He₂³⁺ at a bond length of 6, lowest πg state: from a local energy fitted at a few configurations to a proof

An electron moves around two fixed nuclei on the z axis: A, of charge 2, at z = −3, and B, of charge 2, at z = 3. Its distances are a from A and b from B. E is the lowest level with angular momentum 1 about the z axis that is odd in z. In atomic units, without the constant Coulomb energy between A and B,
  H = −∇²/2 + V, with V = −2/a − 2/b.
A large variational calculation gives E ≈ −0.803101 (computed), and the continuum for this symmetry starts at 0. The task is to prove a lower bound without a basis set.

The configurations are |a − b| ≤ 6 ≤ a + b. Let c = (a² + b² − 36)/(2ab), the cosine of the angle between the directions to A and B. Also z = (a² − b²)/12. The lowest state is unique and has no nodes beyond those that its symmetry forces, so it is χ times a function of a and b that is symmetric in a and b, where χ = (x + iy)z. As ∇²χ = 0, ∇²(χf) = χΔf, where Δf = ∇²f + 2∇χ·∇f/χ. Then
  |∇a|² = 1, |∇b|² = 1, ∇a·∇b = c, Δa = 6/(az) + 6/a, Δb = 6/b − 6/(bz).

The local energy of φ = χ exp(−S) is
  W = Hφ/φ = V + ΔS/2 − |∇S|²/2.
For any state ψ of this form, integration by parts gives ⟨ψ|H − W|ψ⟩ = ∫|∇ψ − ψ∇φ/φ|²/2 ≥ 0, so E ≥ inf W (Barta's inequality). Here S must be finite inside the region. It may have cusps, but no kink across a surface, which would add a delta function to W. It is easy to choose the coefficients that maximize the lowest W on a sample of configurations, but that proves nothing, since the optimum tends to push W down wherever it is not sampled. So minimize W numerically to find a counterexample, a simple configuration where W is lower, add it to the sample, and optimize again. The coefficients are rounded one at a time, optimizing the rest again. Rounding can lower W a little. The final bound is a round number just below inf W, and its gap to E comes from the printed numbers. Where W can diverge, the constraint is that its leading coefficient is not negative. Limits are for ε → 0⁺.

Take S = α(a + b) + β ln(20 + ab) + γ ln(200 + a² + b²), for which
  ∂S/∂a = α + βb/(20 + ab) + 2γa/(200 + a² + b²),
  ∂S/∂b = α + βa/(20 + ab) + 2γb/(200 + a² + b²),
  ΔS = 6α/(az) − 6α/(bz) + 6α/a + 6α/b − 6βa/(bz(20 + ab)) + 6βb/(az(20 + ab)) + 6βa/(b(20 + ab)) + 6βb/(a(20 + ab)) + 2βc/(20 + ab) − βa²/(20 + ab)² − βb²/(20 + ab)² − 2βabc/(20 + ab)² + 28γ/(200 + a² + b²) − 4γa²/(200 + a² + b²)² − 4γb²/(200 + a² + b²)² − 8γabc/(200 + a² + b²)².
The last two terms of S were picked by scanning about 10 simple ones, with constants sized from the variational wave function. That scan already optimized S over all configurations, and proved E ≥ −0.864 with
  S = 0.651(a + b) + 1.9 ln(20 + ab) − 6.6 ln(200 + a² + b²).
Here the coefficients are found again from a sample, and the known optimum's gap to E sets how finely to round, and when to stop.

Begin with a sample of typical configurations, drawn at random from the variational wave function and moved to the nearest points of a coarse grid:
  a = 5, b = 2 (on the side of B): W ≈ −1.4 + 1.586α + 0.1461β + 0.0603γ − (0.8062α + 0.09406β + 0.02464γ)² − (0.05809β − 0.01522γ)²
  a = 7, b = 3 (on the side of B): W ≈ −0.9524 + 1.257α + 0.1493β + 0.05186γ − (1.234α + 0.1505β + 0.04785γ)² − (0.03366β − 0.0107γ)²
  a = 6.5, b = 3.5 (on the side of B): W ≈ −0.8791 + 1.16α + 0.1206β + 0.05276γ − (1.186α + 0.1387β + 0.0466γ)² − (0.02703β − 0.00908γ)²
  a = 6.9, b = 1.1 (on the side of B): W ≈ −2.11 + 2.57α + 0.518β + 0.0543γ − (1.36α + 0.197β + 0.0437γ)² − (0.0414β − 0.00919γ)²

Round 1. The best coefficients for the sample are about γ = 13, β = 5.52 and α = −0.486, and the lowest W in it is then −0.796. That is above the computed E, so W must be lower somewhere else.
A counterexample is a = 5, b = 1 (between A and B, on the side of B), where
  W ≈ −2.4 + 2.4α + 0.2832β + 0.06132γ − (0.1131β − 0.02503γ)².
With these coefficients that is −1.295. Add it to the sample.

Round 2. The best coefficients for the sample are about γ = −7.2, β = 1.5 and α = 0.721, and the lowest W in it is then −0.809.
A counterexample is a = 1/ε + 6, b = 1/ε (far away, on the axis, on the side of B), where
  W → −2α².
With these coefficients that is −1.040. Add it to the sample.

Round 3. The best coefficients for the sample are about γ = −5.5, β = 1.8 and α = 0.638, and the lowest W in it is then −0.814.
A counterexample is a = 8, b = 2 (on the axis, on the side of B), where
  W ≈ −1.25 + 1.65α + 0.28086β + 0.049454γ − (1.4142α + 0.19642β + 0.052769γ)².
With these coefficients that is −0.896. Add it to the sample.

Round 4. The best coefficients for the sample are about γ = −7.4, β = 2.2 and α = 0.653, and the lowest W in it is then −0.853.
A counterexample is a = 4.5, b = 1.5 (between A and B, on the side of B), where
  W ≈ −1.778 + 1.778α + 0.1308β + 0.06256γ − (0.0793β − 0.01907γ)².
With these coefficients that is −0.892. Add it to the sample.

Round 5. The best coefficients for the sample are about γ = −6.5, β = 1.8 and α = 0.653, and the lowest W in it is then −0.861.
No configuration is much lower now. With S = 0.653(a + b) + 1.8 ln(20 + ab) − 6.5 ln(200 + a² + b²), the inequality W ≥ −0.866, with its denominators cleared, was verified rigorously for all configurations by Bernstein subdivision. That proves E ≥ −0.866, which leaves a gap of 0.063 to the computed E. This bound is worse than the −0.864 that the scan had already proved. Without rounding, the lowest W in the sample could reach −0.859 (computed). So no coefficients can give more than about that, and the rest of the gap needs more terms.